A particle in a polyiamond of nine triangles

·· ▼A ▲B ··
▼C ▲D ▼E ▲F
▲G ▼H ▲I ··

These equilateral triangles of side 1 are joined along their common edges. Bound the lowest eigenvalue λ₁ of the continuum −∇² with hard walls. How much must be known about the higher levels?

Bounds are rounded outwards (lower ones down, upper ones up), and the tabulated levels μ are rounded down and Ritz values up. Gaps come from the printed bounds.

The area is 9√3/4, so Faber–Krahn gives λ₁ ≥ 4.662. Along the three lattice directions, chord lengths ℓ are at most (3, 2, 2) in D, E and H; (3, 2, 1) in B and G; (2, 2, 1) in C, F and I. Each chord costs at least π²/ℓ², |∇ψ|² is 2/3 of the three squared derivatives' sum, and no triangle, listed or not, has a smaller Σ1/ℓ² than the first, so λ₁ ≥ (2π²/3)(1/9 + 1/4 + 1/4) ≥ 4.020.

Crouzeix–Raviart functions are linear on each triangle and match only at edge midpoints. Their lowest level μ obeys μu = 16u − 4s, where s sums u over the other edges of an edge's two triangles. By Collatz–Wielandt, the largest s/u for any positive u on the 8 inner edges bounds μ from below:

edge | u | s | s/u ≤
AB | 18 | 51 | 2.834
BE | 51 | 18 + 80 + 46 = 144 | 2.824
CD | 55 | 80 + 76 = 156 | 2.837
DE | 80 | 51 + 55 + 76 + 46 = 228 | 2.850
DH | 76 | 55 + 80 + 41 + 41 = 217 | 2.856
EF | 46 | 51 + 80 = 131 | 2.848
GH | 41 | 76 + 41 = 117 | 2.854
HI | 41 | 76 + 41 = 117 | 2.854

So μ ≥ 16 − 4×217/76 = 87/19, from DH. Liu's bound 1/λ₁ ≤ 1/μ + (0.1893h)² allows for what such functions miss on triangles of side h. With h = 1 it gives λ₁ ≥ 3.933. From above, take a continuous piecewise linear ψ with these values on the lattice with h = 1/2, where dots lie on the wall:

     ·   ·   ·
       ·   4   ·
 ·   ·   ·  12   ·
   ·  13  19  11   ·
     ·  18   ·   ·   ·
   ·  10  10   ·
 ·   ·   ·   ·   ·

With Σψ² = 1335 and Σψψ′ = 1900 over neighbouring pairs, λ₁ ≤ 32(4005 − 1900)/(4005 + 1900) ≤ 11.41. On finer meshes, the same two methods give:

h | edges | μ | lower | upper | gap/upper | time
1/2 | 43 | 6.70 | 6.32 | 11.41 | 45% | 5 ms
1/4 | 194 | 7.6319 | 7.503 | 9.200 | 18% | 10 ms
1/8 | 820 | 8.012 | 7.976 | 8.602 | 7.3% | 20 ms
1/16 | 3368 | 8.1677 | 8.158 | 8.402 | 2.9% | 90 ms (also bounding λ₂ to λ₅)

The finest mesh also proves λ₂ ≥ ρ = 13.1. For a normalized trial state u of energy Λ < ρ and a field σ with div σ = −Λu, let η² = ∫|σ − ∇u|². Lehmann–Goerisch gives 1/λ₁ ≤ 1/Λ + ρη²/(Λ²(ρ − Λ)).

degree | triangles | η² | lower | upper Λ | gap/upper | time
2 | 36 | 0.44 | 7.47 | 8.59 | 13% | 6 ms
4 | 36 | 0.11 | 8.05 | 8.35 | 3.6% | 10 ms
2 | 96, graded | 0.080 | 8.13 | 8.351 | 2.6% | 10 ms
4 | 156, graded | 0.00054 | 8.2773 | 8.27883 | 0.018% | 20 ms

Keep degree 4 without grading, whose lowest Ritz values are 8.348, 13.32, 19.69 and 22.37. With n states, ρ must bound level n + 1 and exceed the n-th of these.

n | source of ρ | ρ | λ₁ ≥ | gap/8.348
1 | two equal discs (Krahn–Szegő) | 9.32 | 7.39 | 11%
1 | h = 1/2 | 10.7 | 7.86 | 5.8%
1 | h = 1/4 | 12.4 | 8.01 | 4.0%
1 | h = 1/16 | 13.1 | 8.05 | 3.6%
2 | h = 1/16 | 19.6 | 8.15 | 2.4%
4 | h = 1/16 | 29.0 | 8.19 | 1.9%